Heat-bath dynamics of the 3-state Potts chain

Each site of an infinite chain has one of the colours a, b, c. A configuration's weight has a factor 4 for each pair of equal neighbours. At rate 1 each site is redrawn given all the others. Bound the generator's gap Δ in equilibrium.

All bounds are rounded outwards (lower ones down, upper ones up). The percentage width comes from the printed bounds, as does the percentage after “at least”, which is rounded down.

Minus the generator is H = Σhᵢ, with projectors hᵢ = 1 − (conditional average over site i). In each context, with a dot for that site, the odds of a:b:c are
16:1:1 in a·a
4:4:1 in a·b b·a
4:1:4 in a·c c·a
1:16:1 in b·b
1:4:4 in b·c c·b
1:1:16 in c·c

Path coupling gives Δ ≥ κ if a one-site difference between two copies always heals faster, by κ, than it spreads. The difference heals at rate 1, and spreads at the total variation by which it shifts a neighbour's law. When the site beyond is a, b, c, that is:
difference | either side | worst total
a/b | 4/9, 4/9, 1/3 | 8/9
a/c | 4/9, 1/3, 4/9 | 8/9
b/c | 1/3, 4/9, 4/9 | 8/9
So κ = 1 − 8/9 = 1/9.

On 2 free sites (in parentheses) between fixed ones, the nonzero blocks of H are
a(aa,ab,ac,ba,bb,bc,ca,cb,cc)a (and 2 more with this spectrum): [[4,−1,−1,−1,0,0,−1,0,0], [−16,27,−1,0,−8,0,0,−2,0], [−16,−1,27,0,0,−2,0,0,−8], [−16,0,0,27,−8,−2,−1,0,0], [0,−8,0,−8,20,−2,0,−2,0], [0,0,−8,−8,−8,32,0,0,−8], [−16,0,0,−1,0,0,27,−2,−8], [0,−8,0,0,−8,0,−8,32,−8], [0,0,−8,0,0,−2,−8,−2,20]]/18, eigenvalues 0, 5/9, 2/3, 4/3, 13/9, …
a(aa,ab,ac,ba,bb,bc,ca,cb,cc)b (and 5 more with this spectrum): [[12,−8,−2,−1,0,0,−1,0,0], [−8,20,−2,0,−8,0,0,−2,0], [−8,−8,26,0,0,−2,0,0,−8], [−16,0,0,34,−16,−1,−1,0,0], [0,−8,0,−1,12,−1,0,−2,0], [0,0,−8,−1,−16,33,0,0,−8], [−16,0,0,−1,0,0,33,−8,−8], [0,−8,0,0,−8,0,−2,26,−8], [0,0,−8,0,0,−2,−2,−8,20]]/18, characteristic polynomial x(x − 2)⁴(54x² − 105x + 43)(54x² − 111x + 49), eigenvalues 0, (35 − √193)/36, (37 − √193)/36, (35 + √193)/36, (37 + √193)/36, …

A short certificate, checked exactly, is M = {h₁,h₂} + (4/9)h₁ + (4/9)h₂ ≥ 0, with h² = h. The anticommutators have total weight 1 at distance 1, as in H², and farther terms commute and have products ≥ 0. So the translates of M add up to at most H² − (1/9)H, and Δ ≥ 1/9.

The transfer matrix on a, b, c is [[4,1,1], [1,4,1], [1,1,4]]. From (x − 3)²(x − 6) = 0 its top eigenvalue is 6, with eigenvector (1, 1, 1). So P(aa) = 2/9, P(ab) = 1/18, P(ac) = 1/18, P(ba) = 1/18, P(bb) = 2/9, P(bc) = 1/18, P(ca) = 1/18, P(cb) = 1/18, P(cc) = 2/9.

Upper bounds. A test function Σₓe^(ikx)uₓ gives Δ ≤ f/S, its Dirichlet form over its variance, per site. Below, [w] is 1 where the string w occurs and 0 elsewhere. For u = [a] at k = 0, f sums probability × rate × |change|² over one direction of each move that contributes: a(b→a)a 1/108 × 8/9 × 1; a(b→a)b 1/27 × 4/9 × 1; a(b→a)c 1/108 × 4/9 × 1; a(c→a)a 1/108 × 8/9 × 1; a(c→a)b 1/108 × 4/9 × 1; a(c→a)c 1/27 × 4/9 × 1; b(b→a)a 1/27 × 4/9 × 1; b(b→a)b 4/27 × 1/18 × 1; b(b→a)c 1/27 × 1/9 × 1; b(c→a)a 1/108 × 4/9 × 1; b(c→a)b 1/108 × 1/18 × 1; b(c→a)c 1/27 × 1/9 × 1; c(b→a)a 1/108 × 4/9 × 1; c(b→a)b 1/27 × 1/9 × 1; c(b→a)c 1/108 × 1/18 × 1; c(c→a)a 1/27 × 4/9 × 1; c(c→a)b 1/27 × 1/9 × 1; c(c→a)c 4/27 × 1/18 × 1. S is the Fourier sum of the covariances at all distances. The best few distinct bounds from each length of string, with k the best multiple of π/2 or π/3 for each u:
u | mean | covariance at distance 0, 1, … | k | S | f | Δ ≤
[a] | 1/3 | 2/9, 1/9, 1/18 | 0 | 2/3 | 43/324 | 43/216
[aa] | 2/9 | 14/81, 8/81, 4/81 | 0 | 46/81 | 4/27 | 6/23
[ab] | 1/18 | 17/324, −1/324, −1/648 | 0 | 13/324 | 41/972 | 41/39
[aaa] | 4/27 | 92/729, 56/729, 32/729 | 0 | 332/729 | 332/2187 | 1/3
[aab] | 1/27 | 26/729, −1/729, −1/729 | 0 | 20/729 | 275/8748 | 55/48
Optimizing u on 2, 3, 4, 5 sites (6, 18, 54, 162 parameters, 0.09 s) gives Δ ≤ 0.1985, 0.1972, 0.1968, 0.1966 at k = 0.

Lower bounds. Let εₘ be the least nonzero level of m consecutive terms with the worst fixed boundary. Terms more than 1 apart commute, so their products are ≥ 0, and ‖h‖ ≤ 1. Squaring the block and adding its translates, as Knabe did, then gives Δ ≥ (mεₘ − 1)/(m − 1). Gosset and Mozgunov's weights j(m + 1 − j) on the terms give (35/32)(ε₅ − 1/7) at m = 5. More flexibly, a semidefinite program makes Σᵢⱼhᵢhⱼ/(m − |i − j|) − γΣhᵢ/m + Y⊗1 − 1⊗Y ≥ 0 on the block, where Y acts on the excited states of m − 1 terms, within each class of strings that they connect. Over all translates Y cancels and only distant products are missing, so H² ≥ γH and Δ ≥ γ.
m | largest matrix | εₘ ≥ | that boundary | Knabe | Gosset–Mozgunov | unknowns in Y | γ | seconds
2 | 9 | 5/9 | a…a | 1/9 | 1/9 | 27 | 0.157 | 0.03
3 | 27 | 0.3892 | a…a | 0.0838 | 0.123 | 324 | 0.178 | 0.08
4 | 81 | 0.3136 | a…a | 0.0848 | 0.135 | 3159 | 0.1889 | 5
5 | 243 | 0.2742 | a…a | 0.0927 | 0.143 | – | not run | 0.2

What mattered at m = 3. Each version of that inequality is limited by a worst block state (uncertified), whose products at distance 0, 1, … add up to about the best γ, in units of its energy. With Y = 0 it has 25, 50, 25% of its energy on successive terms (averaged over degenerate states), whereas Y forces equal shares.
version | % of its energy in the leading contexts | products by distance | γ
Y = 0 | a·a: 15.3, b·b: 15.3, c·c: 15.3, a·b: 9.0, the rest: 45.1 | 1.0000, −0.9164, 0.0009 | 0.0845
no products beyond distance 1 | a·a: 12, b·b: 12, c·c: 12, a·b: 11, the rest: 53 | 1.000, −0.838 | 0.162
full | a·b: 12, a·c: 12, b·a: 12, b·c: 12, the rest: 53 (100% in all before rounding) | 1.000, −0.827, 0.006 | 0.178

So 0.1889 ≤ Δ ≤ 0.1966, a width of 3.9% of the upper bound. The level ε₅ exceeds Δ by at least 39%.